A particle on a tree of five sites with four leads

A particle hops with amplitude −1 along the bonds 1–2, 2–3, 2–4, 4–5, and along semi-infinite chains: one at site 1, one at site 3, one at site 4 and one at site 5. The graph's sites have energies ε, and the chains' sites 0. Is the bottom of the spectrum, E₀, a bound state below the band edge −2?
  (a) ε = (0, 0, 1, 1, −1)
  (b) ε = (2, 1, 1, 0, 0)
  (c) ε = (−1, −1, 1, 0, 0)
  (d) ε = (0, −1, 0, 1, 0)

Bounds are rounded outwards (lower ones down, upper ones up). Percentages come from the rounded numbers as printed.

(a) No hopping is positive, so for any positive ψ, H minus the ratios Hψ/ψ is a sum of squares. The least ratio is therefore a lower bound, even if ψ is not normalizable. Let ψ change by a factor x with each step out along a chain, where the ratio is then −x − 1/x. With x = 5/8 and ψ = (10, 15, 6, 17, 29), Hψ on the graph is
  −15 − 25/4 = −85/4, −10 − 6 − 17 = −33, 6 − 15 − 15/4 = −51/4, 17 − 15 − 29 − 85/8 = −301/8, −29 − 17 − 145/8 = −513/8
The least ratio is −301/136 there and −89/40 outside, so E₀ ≥ −2.225.

For an upper bound, take x = 2/3 and ψ = (2, 3, 1, 4, 7). A chain at site i has the amplitudes ψᵢx, ψᵢx², …, which add ψᵢ²x²/(1 − x²) to the squared norm and −2ψᵢ²x/(1 − x²) to the energy. Over the chains Σψᵢ² = 70, so ⟨H⟩ = [−2(6 + 3 + 12 + 28) + 1 + 16 − 49 − 70·(12/5)]/[79 + 70·(4/5)] = −298/135 ≤ −2.2074. As that is below −2, the particle binds.

Hence −2.225 ≤ E₀ ≤ −2.2074, a gap of 8.5% of the trial state's binding energy (2.2074 − 2 = 0.2074). Numerically (uncertified) E₀ ≈ −2.2108, so the lower bound has 81% of the slack.

(b) With x = 4/5 and ψ = (3, 9, 4, 20, 16), Hψ is
  6 − 9 − 12/5 = −27/5, 9 − 3 − 4 − 20 = −18, 4 − 9 − 16/5 = −41/5, −9 − 16 − 16 = −41, −20 − 64/5 = −164/5
The least ratio is −41/20 there and −41/20 outside, so E₀ ≥ −2.05.

For an upper bound, take x = 4/5 and ψ = (1, 3, 1, 7, 6). Over the chains Σψᵢ² = 87, so ⟨H⟩ = [−2(3 + 3 + 21 + 42) + 2 + 9 + 1 − 87·(40/9)]/[96 + 87·(16/9)] = −769/376 ≤ −2.0452. As that is below −2, the particle binds.

Hence −2.05 ≤ E₀ ≤ −2.0452, a gap of 11% of the trial state's binding energy (2.0452 − 2 = 0.0452). Numerically E₀ ≈ −2.04702, so the lower bound has 62% of the slack.

(c) With x = 4/9 and ψ = (13, 16, 5, 9, 4), Hψ is
  −13 − 16 − 52/9 = −313/9, −16 − 13 − 5 − 9 = −43, 5 − 16 − 20/9 = −119/9, −16 − 4 − 4 = −24, −9 − 16/9 = −97/9
The least ratio is −97/36 there and −97/36 outside, so E₀ ≥ −97/36 ≥ −2.6945.

For an upper bound, take x = 4/9 and ψ = (6, 7, 2, 4, 2). Over the chains Σψᵢ² = 60, so ⟨H⟩ = [−2(42 + 14 + 28 + 8) − 36 − 49 + 4 − 60·(72/65)]/[109 + 60·(16/65)] = −4309/1609 ≤ −2.6780. As that is below −2, the particle binds.

Hence −2.6945 ≤ E₀ ≤ −2.6780, a gap of 2.4% of the trial state's binding energy (2.678 − 2 = 0.678). Numerically E₀ ≈ −2.6807, so the lower bound has 84% of the slack.

(d) With x = 5/9 and ψ = (11, 21, 11, 9, 5), Hψ is
  −21 − 55/9 = −244/9, −21 − 11 − 11 − 9 = −52, −21 − 55/9 = −244/9, 9 − 21 − 5 − 5 = −22, −9 − 25/9 = −106/9
The least ratio is −52/21 there and −106/45 outside, so E₀ ≥ −52/21 ≥ −2.4762.

For an upper bound, take x = 1/2 and ψ = (5, 9, 5, 4, 2). Over the chains Σψᵢ² = 70, so ⟨H⟩ = [−2(45 + 45 + 36 + 8) − 81 + 16 − 70·(4/3)]/[151 + 70·(1/3)] = −1279/523 ≤ −2.4455. As that is below −2, the particle binds.

Hence −2.4762 ≤ E₀ ≤ −2.4455, a gap of 6.9% of the trial state's binding energy (2.4455 − 2 = 0.4455). Numerically E₀ ≈ −2.4495, so the lower bound has 87% of the slack.